The three lowest ³Pᵉ levels of Ar¹⁴⁺, by Lehmann's method

Ar¹⁴⁺ has four electrons around a clamped point nucleus of charge Z = 18. In the continuum, H = Σᵢ(pᵢ²/2 − 18/rᵢ) + Σᵢ<ⱼ 1/rᵢⱼ hartree. The sector ³Pᵉ has spin 1, L = 1 and even parity, with multiplets at E₁ ≤ E₂ ≤ …. Enclose E₁, E₂ and E₃.

Bounds and ranges are rounded outwards (lower ends down, upper ends up), with c and η rounded up. Gaps and the last table's ranges come from the printed numbers.

For a large nuclear charge Z, first-order perturbation theory gives:
order as Z → ∞ | configuration | energy | at Z = 18
1 | 1s²2p² | −(5/4)Z² + 1.7261Z | −373.93
2 | 1s²2p3p | −(85/72)Z² + 1.4031Z | −357.24
3 | 1s²2p4p | −(37/32)Z² + 1.2706Z | −351.75
4 | 1s²2p5p | −(229/200)Z² + 1.2082Z | −349.23

Lehmann's method needs a proved count of the ³Pᵉ levels below some ρ. Bazley's inequality 1/r₁₂ ≥ P(P r₁₂ P)⁻¹P gives solvable Hamiltonians below H, where P projects on pairs from a set of hydrogenic and compact Slater-type orbitals. All omitted orbitals of each l are lowered to the first of them (marked ≥) and feel no repulsion, so the lowest state that uses one is infinitely degenerate, and caps every bound.
orbitals | states | cap (core + omitted orbitals) | E₁ ≥ | E₂ ≥ | E₃ ≥ | E₄ ≥
no repulsion | – | – | −405 | −382.5 | −374.625 | −370.98
1s, 2p–5p | 206 | ²P° + ≥6p at −353.581 | −379.917 | −362.397 | −356.545 | −353.854
1s, 2p–5p + 2 compact | 545 | ²P° + ≥6p at −351.312 | −377.417 | −360.058 | −354.254 | −351.581
1s, 2p–6p + 5 compact | 2859 | ²P° + ≥7p at −349.383 | −376.378 | −359.195 | −353.448 | −350.800
1s, 2p–6p + 14 compact | 24966 | ¹S + ≥3d, ≥3d at −349.115 | −375.629 | −358.614 | −352.938 | −350.329
1s, 2p–8p + 14 compact | 39724 | ¹S + ≥3d, ≥3d at −349.115 | −375.622 | −358.597 | −352.912 | −350.294

From above, 500 Gaussians exp(−Σ aᵢⱼ rᵢ·rⱼ) times one component of u × v, with u and v linear in the rᵢ, projected on ³Pᵉ, give E₁ ≤ −375.15997, E₂ ≤ −358.1766 and E₃ ≤ −352.522. E₁ and E₂ are at least 16 apart; E₂ and E₃ are at least 5.2 apart; E₃ and E₄ are at least 2.2 apart. So exactly three levels lie below ρ = −350.294.

If (H − x)(H − ρ)/(H + c) is negative on a j-dimensional trial space, with H + c > 0, at least j levels lie between x and ρ. For normalized Ritz vectors ψᵢ with values Uᵢ, the inverse is needed only on Rᵢ = (H − Uᵢ)ψᵢ, and only from above (Goerisch). Split H into kinetic and potential energy, T + V. In this sector H ≥ −375.622, so a dilation gives 0.79T + V ≥ −375.622/0.79. Hence H + c ≥ 0.21(T + 40) for c = 484 ≥ 0.21 × 40 + 375.622/0.79. Heat kernels then give a matrix η ≥ ⟨Rᵢ,(T + 40)⁻¹Rⱼ⟩. As (ρ + c)/0.21 ≤ 637, level i loses about 637ηᵢᵢ/(ρ − Uᵢ) while that is well below the spacings. Otherwise a higher vector's loss can drag down the levels beneath it. The proved bounds solve the whole 3×3 problem, in ball arithmetic.
25 Gaussians (5.9 s):
  U₁ = −374.400, ‖R₁‖² = 25600, η₁₁ = 0.670, proved E₁ ≥ −449.1
  U₂ = −357.138, ‖R₂‖² = 21500, η₂₂ = 0.794, proved E₂ ≥ −401.9
  U₃ = −351.606, ‖R₃‖² = 21500, η₃₃ = 0.750, proved E₃ ≥ −389.6
70 Gaussians (22 s):
  U₁ = −375.100, ‖R₁‖² = 7790, η₁₁ = 0.0549, proved E₁ ≥ −376.52
  U₂ = −358.096, ‖R₂‖² = 8300, η₂₂ = 0.0658, proved E₂ ≥ −369.7
  U₃ = −352.444, ‖R₃‖² = 8120, η₃₃ = 0.0666, proved E₃ ≥ −363.2
200 Gaussians (140 s):
  U₁ = −375.1566, ‖R₁‖² = 1860, loss ≈ 637 × 0.00346/24.9 = 0.089, proved E₁ ≥ −375.2452
  U₂ = −358.172, ‖R₂‖² = 2290, loss ≈ 637 × 0.00453/7.88 = 0.37, proved E₂ ≥ −358.540
  U₃ = −352.516, ‖R₃‖² = 3110, loss ≈ 637 × 0.00531/2.22 = 1.5, proved E₃ ≥ −354.02
500 Gaussians (890 s):
  U₁ = −375.15997, ‖R₁‖² = 821, loss ≈ 637 × 2.56×10⁻⁴/24.9 = 0.0065, proved E₁ ≥ −375.16652
  U₂ = −358.1766, ‖R₂‖² = 873, loss ≈ 637 × 3.45×10⁻⁴/7.88 = 0.028, proved E₂ ≥ −358.2046
  U₃ = −352.522, ‖R₃‖² = 896, loss ≈ 637 × 4.29×10⁻⁴/2.23 = 0.12, proved E₃ ≥ −352.645

Lower bounds with 500 Gaussians, and gaps relative to binding energies of about 29.8, 12.8 and 7.17:
method | E₁ | E₂ | E₃
comparison Hamiltonian | −375.622 (1.6%) | −358.597 (3.3%) | −352.912 (5.4%)
Lehmann without the weight 1/(H + c) | −755 (1300%) | −469 (866%) | −408.2 (777%)
one vector, ρ = the next comparison level | −375.16918 (0.031%) | −358.2176 (0.32%) | −352.645 (1.7%)
one vector, ρ = the bound just proved for the level above | −375.16901 (0.030%) | −358.2157 (0.31%) | −352.645 (1.7%)
all three vectors together | −375.16652 (0.022%) | −358.2046 (0.22%) | −352.645 (1.7%)
For E₁, moving ρ from −358.597 to −350.294 by including the higher vectors narrows the gap by a factor of 1.4.

A core with L = 0 and even parity can't couple with a free electron to Pᵉ. The ³Pᵉ continuum starts at the lowest ²P° level of Ar¹⁵⁺, which a separate calculation puts in [−345.3498, −345.3492]. The best enclosures follow, with each binding energy also written as 112.5/ν². The last two columns are the trial states', and uncertified.
i | Eᵢ | Eᵢ − E₁ | binding | ν | ⟨Σrᵢ⟩ | repulsion
1 | [−375.16652, −375.15997] | 0 | [29.8101, 29.8174] | [1.94241, 1.94265] | 0.800 | 28.59
2 | [−358.2046, −358.1766] | [16.955, 16.990] | [12.826, 12.856] | [2.9581, 2.9617] | 1.29 | 23.38
3 | [−352.645, −352.522] | [22.51, 22.65] | [7.17, 7.30] | [3.925, 3.962] | 1.98 | 21.33